Ground-state conditions on ⟨X⟩ for the mixed-field Ising antiferromagnet on the Cairo pentagonal lattice, J = (1, 0.6), g = 1.5, h = 2.5

Spins 1/2 with Pauli matrices X, Y, Z sit on the infinite Cairo pentagonal lattice (the dual of the tiling 3².4.3.4). Its 2D cell has six sites (A1, A2, B1 to B4), and B2(0,−1) is B2 shifted by (0,−1) cells. Each cell's ten bonds form two symmetry classes:
class 1, J₁ = 1: A1–B1, A1–B2(0,−1), A1–B3, A1–B4, A2–B1(1,0), A2–B2, A2–B3, A2–B4(1,1) (making a connected net)
class 2, J₂ = 0.6: B1–B2, B3–B4(1,0) (making dimers)
H = Σ J ZᵢZⱼ − h Σ Xᵢ − g Σ Zᵢ counts each bond once, with g = 1.5 and h = 2.5. Bound x(B), the mean of ⟨X⟩ over the B sites, from both sides, for every periodic state that has the least energy per site, e.

Bounds and ranges are rounded outwards (lower ends down, upper ends up). Widths and percentages come from the printed numbers.

Let z₁, z₂ be the means of ⟨ZZ⟩ over each class, x(A), x(B) those of ⟨X⟩ over each letter's sites and m(A), m(B) those of ⟨Z⟩ over each letter's sites. Then e = (4/3)z₁ + 0.2 z₂ − (5/6)x(A) − (5/3)x(B) − 0.5 m(A) − m(B). A ground state is stationary, ⟨[H, O]⟩ = 0 for any local O. It is also stable, ⟨P†[H, P]⟩ ≥ 0, as no local operator P can lower its energy (Bratteli–Kishimoto–Robinson). Both conditions are linear in the state, so they survive averaging over symmetries.

Call B1 site 0 and its neighbours A1, A2(−1,0), B2 sites 1 to 3. Then
  [H, Z₀]/2i = 2.5 Y₀
  [H, Y₀]/2i = 1.5 X₀ − 2.5 Z₀ − X₀Z₁ − X₀Z₂ − 0.6 X₀Z₃
For P = aZ₀ + ibY₀, stability reads a²(2.5 x(B)) + 2ab(2.5) + b²(1.5 m(B) + 2.5 x(B) − 2z₁ − 0.6 z₂) ≥ 0 for all real a and b. In particular a = ±b gives 5x(B) + 1.5 m(B) − 2z₁ − 0.6 z₂ + 5 ≥ 0 and 5x(B) + 1.5 m(B) − 2z₁ − 0.6 z₂ − 5 ≥ 0.
Stationarity of Y₀Z₁, with equivalent strings merged, is
  −x(B) + 1.5 ⟨X₀Z₁⟩ + 2.5 ⟨Y₀Y₁⟩ − 2.5 z₁ − ⟨X₀Z₁Z₂⟩ − 0.6 ⟨X₀Z₁Z₃⟩ = 0.

Any state bounds e from above. These repeat a unit along the given cell vectors, perhaps with commuting or disjoint gates on top, so that interval arithmetic can evaluate them on the infinite lattice.
optimized unit | repeated by | e ≤
six unentangled spins | (1,0) (0,1) | −2.7474
six spins with 10 commuting gates exp(−iθSᶻSᶻ), one a bond, in local axes | (1,0) (0,1) | −2.8379
two 12-site clusters | (2,−2) (1,1) | −2.8164
two 12-site clusters joined by four 4-site, two 3-site and one 2-site gate | (2,−2) (1,1) | −2.8434

The matrix ⟨P†Q⟩ over any list of operators is positive semidefinite in every state. A ground state averaged over symmetries keeps its energy, so entries can be equated under translations and 8 point operations, and many vanish or coincide by spin symmetries and time reversal. Optimizing over the remaining entries, or moments, is a semidefinite program, whose dual certificate is verified in interval arithmetic. Lists are centred on A1 and B1, with 1 included, and reach is the sum of an operator's sites' distances from the centre, in bonds. This positivity uses X, Y, Z to reach 2 (39+36); H's own bond strings to reach 1 (4+3); other Pauli strings on bonds to reach 1 (32+24); products of spins two steps apart to reach 2 (126+99). Stability uses X, Y, Z to reach 1 (15+12); bond strings to reach 1 (36+27). The equations come from those short products O of two listed operators whose commutator needs no new moment. Each row minimizes and maximizes x(B), and also e where no trial energy is assumed.
row | constraints | moments | equations | x(B) | width, of the possible 2 | e | seconds for x(B)
1 | positivity, and e at most the unentangled state's | 1366 | 0 | 0.634 to 0.989 | 18% | ≥ −2.8474 | 4
2 | positivity, and e at most the best trial state's | 1366 | 0 | 0.830 to 0.903 | 3.7% | ≥ −2.8474 | 5
3 | positivity and stationarity, with no trial state | 1366 | 82 | −0.831 to 0.890 | 86% | −2.8473 to 3.7135 | 3
4 | row 3, and stability for P on one site | 1366 | 82 | 0.814 to 0.876 | 3.1% | −2.8473 to −2.7355 | 6
5 | row 3, and stability for sums of one-site operators | 1366 | 82 | 0.853 to 0.873 | 1.0% | −2.8473 to −2.8189 | 5
6 | row 5, with bond strings in those sums | 1366 | 82 | 0.867 to 0.871 | 0.20% | −2.8473 to −2.8434 | 5
7 | row 6 without stationarity | 1366 | 0 | 0.865 to 0.872 | 0.35% | −2.8474 to −2.8429 | 5
8 | row 6, and e at most the best trial state's | 1366 | 82 | 0.867 to 0.871 | 0.20% | ≥ −2.8473 | 6
9 | row 8 with longer lists | 3367 | 343 | 0.868 to 0.871 | 0.15% | ≥ −2.8467 | 58

Row 9 takes H's own bond strings to reach 5 (28+26); three-spin products to reach 2 (162+81) for positivity and X, Y, Z to reach 2 (39+36) for stability. The trial energy alone (row 2) leaves a window of 0.073, stability and stationarity alone (row 6) leave 0.004, and together (row 8) they leave 0.004.

The rows' certificates aren't printed. Row 9 gives the best lower bound on e, and a trial state the best upper one. So −2.8467 ≤ e ≤ −2.8434, which is 0.0960 to 0.0993 below the unentangled state's −2.7474. Diagonalizing 12 sites with periods (1,1) (1,−1) gives an uncertified −2.8489, which the lower bound rules out for the infinite lattice.
The result is 0.868 ≤ x(B) ≤ 0.871, from row 9. The unentangled state has 0.816, which is ruled out, and the best trial state has 0.870. Row 8 also bounds other symmetry-averaged means:
mean | proved range
z₁ | −0.197 to −0.185
z₂ | 0.093 to 0.121
x(A) | 0.931 to 0.940
ZZ on A1–B2 (2 steps apart) | −0.047 to 0.002
ZZ on A1–A2 (2 steps apart) | 0.024 to 0.077
ZZ on A1–B1(1,0) (3 steps apart) | −0.065 to −0.011

At other fields, row 6 needs no trial state to give:
h | x(B) | e | width of e's range, relative to its lower end
1 | 0.354 to 0.375 | −1.8187 to −1.8001 | 1.0%
1.5 | 0.558 to 0.572 | −2.0631 to −2.0569 | 0.30%
2 | 0.761 to 0.772 | −2.4199 to −2.4138 | 0.25%
3 | 0.912 to 0.914 | −3.3025 to −3.3002 | 0.070%
3.5 | 0.935 to 0.937 | −3.7704 to −3.7690 | 0.037%
4.5 | 0.959 to 0.961 | −4.7254 to −4.7248 | 0.013%